Anticommutation bounds for Ising bonds with mixed axes on a trivalent cage of 2 triangles, 2 quadrilaterals, 2 pentagons and 4 hexagons

With Pauli matrices X, Y, Z on 16 sites, H is the sum of
−3XᵢXⱼ on i–j = 1–3, 2–3, 4–5, 4–8, 5–6, 5–12, 7–8, 8–9, 9–10, 9–13, 11–12, 12–13, 14–15, 14–16
−ZᵢZⱼ on i–j = 1–2, 1–11, 2–10, 3–4, 6–7, 6–16, 7–15, 10–11, 13–14, 15–16
Bound its lowest eigenvalue E₀.

Bounds, including those on the stars' eigenvalues, are rounded outwards (lower ones down, upper ones up). Percentages come from the printed bounds.

The 24 terms alone give E₀ ≥ −14×3 − 10×1 = −52. If strings P anticommute in pairs, (Σ cP)² = Σ c². Split H into such groups, and add up their minima:
  −3X₁X₃ − Z₁Z₂ ≥ −√10
  −3X₂X₃ − Z₂Z₁₀ ≥ −√10
  −3X₄X₅ − Z₃Z₄ ≥ −√10
  −3X₅X₆ − Z₆Z₇ ≥ −√10
  −3X₇X₈ − Z₇Z₁₅ ≥ −√10
  −3X₉X₁₀ − Z₁₀Z₁₁ ≥ −√10
  −3X₉X₁₃ − Z₁₃Z₁₄ ≥ −√10
  −3X₁₁X₁₂ − Z₁Z₁₁ ≥ −√10
  −3X₁₄X₁₅ − Z₁₅Z₁₆ ≥ −√10
  −3X₁₄X₁₆ − Z₆Z₁₆ ≥ −√10
  the 4 terms left, one by one, ≥ −12
So E₀ ≥ −10×√10 − 4×3 ≥ −43.623.

Halving some terms between two groups does better:
  −3X₁X₃ − Z₁Z₂ ≥ −√10
  −3X₂X₃ − Z₂Z₁₀ ≥ −√10
  −3X₄X₅ − 0.5Z₃Z₄ ≥ −√9.25
  −3X₄X₈ − 0.5Z₃Z₄ ≥ −√9.25
  −3X₅X₆ − Z₆Z₁₆ ≥ −√10
  −3X₅X₁₂ ≥ −3
  −3X₇X₈ − Z₆Z₇ ≥ −√10
  −3X₈X₉ ≥ −3
  −3X₉X₁₀ − Z₁₀Z₁₁ ≥ −√10
  −3X₉X₁₃ − 0.5Z₁₃Z₁₄ ≥ −√9.25
  −3X₁₁X₁₂ − Z₁Z₁₁ ≥ −√10
  −3X₁₂X₁₃ − 0.5Z₁₃Z₁₄ ≥ −√9.25
  −3X₁₄X₁₅ − Z₇Z₁₅ ≥ −√10
  −3X₁₄X₁₆ − Z₁₅Z₁₆ ≥ −√10
So E₀ ≥ −8×√10 − 4×√9.25 − 2×3 ≥ −43.464.

Or split H into stars, each with half of each of one site's bonds. Their lowest eigenvalues are at least −1.803 for {1,2,6,7,10,11,15,16}, −3.042 for {3,4,13,14} and −4.5 for {5,8,9,12}, so E₀ ≥ −44.592.

From above, take a stabilizer state with X₁X₃ = X₂X₃ = X₄X₅ = X₄X₈ = X₅X₆ = X₅X₁₂ = X₇X₈ = X₈X₉ = X₉X₁₀ = X₉X₁₃ = X₁₁X₁₂ = X₁₄X₁₅ = X₁₄X₁₆ = +1. Then X₁₂X₁₃ = X₄X₅·X₄X₈·X₅X₁₂·X₈X₉·X₉X₁₃ = +1. The other 10 terms average 0, as each anticommutes with one of these (Z₁Z₂ with X₁X₃, Z₁Z₁₁ with X₁X₃, Z₂Z₁₀ with X₂X₃, Z₃Z₄ with X₁X₃, Z₆Z₇ with X₅X₆, Z₆Z₁₆ with X₅X₆, Z₇Z₁₅ with X₇X₈, Z₁₀Z₁₁ with X₉X₁₀, …). So E₀ ≤ −14×3 = −42.

A Lanczos vector on 65,536 states certifies E₀ ≤ −42.77967. Relative to that upper bound, the groups are 1.6% off, the stars 4.2% and the stabilizer state 1.8%. A moment bound minimizes ⟨H⟩ requiring only ⟨O†O⟩ ≥ 0, for O in the span of 1 and:
  the 48 single Paulis (24 moments after symmetry): no gain over −52
  the 24 terms, knowing only which anticommute (Lovász): E₀ ≥ −43.464, 1.6% off
  the terms, with their true products (81 moments): E₀ ≥ −43.464, 1.6% off
  + all strings on a site or bond (184 moments, 0.1 s): E₀ ≥ −42.866, 0.20% off
  + products of touching terms (377 moments, 0.2 s): E₀ ≥ −42.7798, <0.001% off
  + products of any two terms (2247 moments, 15 s): E₀ ≥ −42.7797, <0.001% off

Uncertified means of each type of term:
term | Lovász | last relaxation | a ground state
XX | 0.967 | 0.980 | 0.980
ZZ | 0.286 | 0.162 | 0.162